A two-dimensional donor in a lens-shaped cavity and an electric field

Hard parabolas keep an electron to r + z < 3 and r − z < 4, with H = −½∇² − 1/r + z, in effective atomic units. Enclose E, the lowest level that is even in y, in the continuum (y, z) plane.

Bounds are rounded outwards (lower ones down, upper ones up), as are the least and greatest ratios before they are added. Gaps come from the printed numbers.

The cavity runs from z = −2 to 1.5, so the free atom gives E ≥ −2 − 2.

With ξ = r + z, η = r − z and ψ = f(ξ)g(η), r(H − ε)ψ/ψ = α(ξ) + β(η) − 1, where
  αf = −ξf″ − ½f′ + (0.25ξ² − ½εξ)f,
  βg = −ηg″ − ½g′ + (−0.25η² − ½εη)g.
For positive f and g that vanish at the wall, min α + min β ≥ 1 proves E ≥ ε, and max α + max β ≤ 1 proves E ≤ ε, since (H − ε)ψ/ψ then has one sign (Barta). Put ξ = 3t in f and η = 4t in g, with derivatives in t from now on. When a quotient's numerator and denominator are expanded in t^j(1 − t)^(n − j), it is a weighted mean of the ratios of their coefficients.

At ε = −2.6:
  3αf = −t f″ − 0.5f′ + (11.7t + 6.75t²)f, and a finite α needs f″(1) = −½f′(1),
  f = (1 − t)(26 − 62t + 69t² − 40t³ + 12t⁴ − t⁵) = 26 − 88t + 131t² − 109t³ + 52t⁴ − 13t⁵ + t⁶,
  α = (44 − 44.8t − 81.4t² + 129.3t³ + 30.75t⁴ − 129.6t⁵ + 69.3t⁶ − 6.75t⁷)/[3(26 − 62t + 69t² − 40t³ + 12t⁴ − t⁵)],
  with ratios 44/78 ≈ 0.5641, 263.2/360 ≈ 0.7311, 573.8/729 ≈ 0.7871, 590.3/855 ≈ 0.6904, 377.95/636 ≈ 0.5943, 176.45/303 ≈ 0.5823, 51.75/87 ≈ 0.5948, 10.8/12 ≈ 0.9000.
  βg = −0.25t g″ − 0.125g′ + (5.2t − 4t²)g, and a finite β needs g″(1) = −½g′(1),
  g = (1 − t)(17 − 44t + 64t² − 52t³ + 24t⁴ − 5t⁵) = 17 − 61t + 108t² − 116t³ + 76t⁴ − 29t⁵ + 5t⁶,
  β = (7.625 + 15.025t − 152.675t² + 386.925t³ − 485.15t⁴ + 332.8t⁵ − 122t⁶ + 20t⁷)/(17 − 44t + 64t² − 52t³ + 24t⁴ − 5t⁵),
  with ratios 7.625/17 ≈ 0.4485, 68.4/75 ≈ 0.9120, 97.6/157 ≈ 0.6217, 115.8/203 ≈ 0.5704, 103.175/171 ≈ 0.6034, 57.65/92 ≈ 0.6266, 16/29 ≈ 0.5517, 2.55/4 ≈ 0.6375.
Since 0.564 + 0.448 > 1, E ≥ −2.6.

At ε = −1.5:
  αf = −(1/3)t f″ − (1/6)f′ + (2.25t + 2.25t²)f,
  f = (1 − t)(36 − 72t + 71t² − 36t³ + 9t⁴) = 36 − 108t + 143t² − 107t³ + 45t⁴ − 9t⁵,
  α = (18 − 44t + 61.5t² − 69.75t³ + 78.75t⁴ − 60.75t⁵ + 20.25t⁶)/(36 − 72t + 71t² − 36t³ + 9t⁴),
  with ratios 18/36 ≈ 0.5000, 64/144 ≈ 0.4444, 111.5/251 ≈ 0.4442, 96.25/248 ≈ 0.3881, 68.5/147 ≈ 0.4660, 21.5/50 ≈ 0.4300, 4/8 ≈ 0.5000.
  βg = −0.25t g″ − 0.125g′ + (3t − 4t²)g,
  g = (1 − t)(7 − 11t + 16t² − 11t³ + 4t⁴ − t⁵) = 7 − 18t + 27t² − 27t³ + 15t⁴ − 5t⁵ + t⁶,
  β = (2.25 + 3t − 28.375t² + 72.125t³ − 88.75t⁴ + 56t⁵ − 19t⁶ + 4t⁷)/(7 − 11t + 16t² − 11t³ + 4t⁴ − t⁵),
  with ratios 2.25/7 ≈ 0.3214, 18.75/38 ≈ 0.4934, 36.875/97 ≈ 0.3802, 54/149 ≈ 0.3624, 54.75/145 ≈ 0.3776, 31/87 ≈ 0.3563, 7.125/29 ≈ 0.2457, 1.25/4 ≈ 0.3125.
Since 0.500 + 0.494 < 1, E ≤ −1.5.

Polynomials fitted to flatten α and β do better, and are checked exactly. Numerical solutions guide the fits and each ε. The ranges are taken at ε ≈ E, and gaps are relative to the free level's binding 2. Degrees 2, 3 and 4 gave no enclosure.
degree | range of α | range of β | lower | upper | relative gap | seconds
6 | 0.0072 | 0.040 | −2.16 | −1.94 | 0.11 | 0.1
8 | 4.4e-5 | 0.0019 | −2.0530 | −2.0450 | 0.0040 | 0.1
11 | 2.0e-7 | 9.2e-6 | −2.049035 | −2.048997 | 1.9e-5 | 0.2
15 | 3.5e-11 | 2.6e-9 | −2.049015844 | −2.049015833 | 5.5e-9 | 0.3
α and β approach the separation constants 0.5472 and 0.4528 (uncertified).

Varying the limit on r + z:
limit on r + z | lower | upper
2.1 | −1.9849 | −1.9848
2.7 | −2.0400 | −2.0399
3 | −2.0491 | −2.0490
4.2 | −2.0569 | −2.0568